Two qubits with YY coupling, and two modes with longitudinal and quadrature coupling

With Pauli matrices X, Y, Z and untruncated oscillators a and b, in units of a's quantum,
H = −0.5Y₁Y₂ + a†a + b†b + 0.5Z₁(a + a†) + [(0.5iY₁ + 0.25iY₂)b† + h.c.].
Bound the ground energy E from below, by sums of squares and by constraints on the ground state's moments.

Bounds are rounded outwards (lower ones down, upper ones up). Gaps and percentages come from the printed numbers, unless stated otherwise.

H is real and commutes with Y₂, Y₁(−1)^(a†a) and Z₁X₂(−1)^(b†b). A Ritz state with up to 10 quanta gives E ≤ −1.14428379, which is S ≈ 0.644 below the uncoupled level at −0.500. Dropping the squares A†A with A = 0.5Z₁ + a and A†A with A = 0.5iY₁ + 0.25iY₂ + b leaves −0.5625 − 0.75Y₁Y₂, so E ≥ −1.3125, a gap of 0.26 S.

Any other squares A†A may be dropped too, if what remains acts on the qubits alone. Letting A combine a, a†, b, b† and qubit operators of the same symmetry gives −1.1750, closing 82% of that gap. Further terms in A, the best pair first, with the runners-up in brackets:
X₁b and X₁b†: −1.1534, 95% closed (in their place, the pair with X₁a would reach about −1.1534 and that with iZ₁Y₂b −1.1565).
iZ₁Y₂b and iZ₁Y₂b†: −1.1476, 98% closed (in their place, the pair with Y₁Y₂a would reach about −1.1486 and that with iZ₁Y₂a −1.1519).
Y₁Y₂a and Y₁Y₂a†: −1.14464, 99.8% closed (in their place, the pair with X₁a would reach about −1.14751 and that with iZ₁Y₂a −1.14751).

Pruned and rounded, such a certificate is H = R + Σ Qᵢⱼvᵢ†vⱼ, with Q positive semidefinite and given by its lower triangle:
v = (Z₁, iX₁Y₂, a, X₁b, X₁b†, Y₁Y₂a, Y₁Y₂a†, iZ₁Y₂b, iZ₁Y₂b†),
Q = [0.319; 0.219, 0.715; 0.17, 0.042, 0.473; 0.02, 0.339, −0.012, 0.4; 0.078, 0.136, 0.041, 0.042, 0.033; 0.036, 0.162, 0, 0.011, 0.02, 0.472; 0.078, 0.168, 0, 0.041, 0.038, 0, 0.055; −0.12, 0.303, −0.027, 0.031, 0.042, 0.026, 0.081, 0.534; −0.073, −0.139, −0.021, −0.042, −0.031, −0.04, −0.038, −0.042, 0.033].
Expanding reproduces H's terms with oscillators, for example:
Z₁a: 0.17 + 0.162 + 0.168 = 0.5
iY₁b: 0.02 − 0.078 − 0.303 − 0.139 = −0.5
iY₂b: −0.12 + 0.073 − 0.339 + 0.136 = −0.25
a†a: 0.473 + 0.472 + 0.055 = 1
b†b: 0.4 + 0.033 + 0.534 + 0.033 = 1
iX₁Y₂a: −0.036 + 0.078 − 0.042 = 0
b²: 0.042 − 0.042 = 0
X₁ab: 0.041 + 0.04 − 0.081 = 0
X₁b†a: −0.012 − 0.026 + 0.038 = 0
iZ₁Y₂ab: 0.021 − 0.041 + 0.02 = 0
What remains is R = −1.155, so E ≥ −1.155. This short version closes 94% of the first gap.

Allowing every A that is linear in the oscillators is the same as minimizing ⟨H⟩ over moments of degree 2 with all ⟨A†A⟩ ≥ 0, and gives −1.14464. An eigenstate also has ⟨[H, O]⟩ = 0, which that optimum violates. For example, with shares from unrounded bounds:
[H, iY₁b] = 0.5 + 0.25Y₁Y₂ − iY₁b + X₁ab + X₁a†b has the mean −0.0019. Imposed alone, it closes under 1% of what is left.
[H, Z₁a] = −0.5 − Z₁a − iX₁Y₂a + X₁ab − X₁b†a has the mean 0.0017. Imposed alone, it closes under 1% of what is left.
[H, iX₁Y₂a] = −0.5Y₁Y₂ − Z₁a − iX₁Y₂a − Y₁Y₂a² − Y₁Y₂a†a − i(Z₁Y₂ab − Z₁Y₂b†a) has the mean −0.0015. Imposed alone, it closes under 1% of what is left.
A ground state has ⟨O†[H, O]⟩ ≥ 0 as well, since O cannot lower its energy. The cases that limit the fourth moments are
O = a²: ⟨Z₁a†²a + 2a†²a²⟩ ≤ 0.
O = ab: ⟨0.5iY₁a†b†a + 0.25iY₂a†b†a + 0.5Z₁a†b†b + 2a†b†ab⟩ ≤ 0.
O = b²: ⟨iY₁b†²b + 0.5iY₂b†²b + 2b†²b²⟩ ≤ 0.

In the table O runs over the products whose commutator fits the degree, and ⟨Oᵢ†[H, Oⱼ]⟩ is a positive matrix.
constraints | moments | lower bound | gap/S | time
degree 2: squares | 17 | −1.14464 | 5.5e-4 | 20 ms
and [H, O] | 17 | −1.14456 | 4.3e-4 | 20 ms
and O†[H, O] | 17 | −1.14456 | 4.3e-4 | 40 ms
degree 4: squares alone | 75 | −1.14464 | 5.5e-4 | 70 ms
and O†[H, O] for O = a², ab, b² | 75 | −1.144296 | 1.9e-5 | 70 ms
and [H, O] | 75 | −1.1442917 | 1.2e-5 | 70 ms
and O†[H, O] | 75 | −1.14428380* | 1.6e-8 | 0.1 s
*Proved, but the solver was too inaccurate to tell whether these constraints give more.
Squares of degree 4 alone gain nothing, as their quartic terms cannot cancel. The solver's residuals are bounded with the ground state's ‖aᵏψ‖ ≤ 0.5ᵏ and ‖bᵏψ‖ ≤ 0.75ᵏ, which follow from taking those powers for O. Maximizing ⟨H⟩ under the last row's constraints gives E ≤ −1.1442837 with no trial state.

With ⟨H⟩ held below the Ritz bound, the sixth row encloses these moments of the equal mixture of ground states:
moment | first row's optimum (uncertified) | proved
⟨Y₁Y₂⟩ | 0.943 | [0.9439, 0.9440]
⟨Z₁a⟩ | −0.176 | [−0.1745, −0.1744]
⟨iY₁b⟩ | 0.695 | [0.6955, 0.6956]
⟨iY₂b⟩ | 0.721 | [0.7219, 0.7220]
⟨a²⟩ | 0.088 | [0.0872, 0.0873]
⟨a†a⟩ | 0.036 | [0.0354, 0.0355]
⟨b†b⟩ | 0.523 | [0.5232, 0.5233]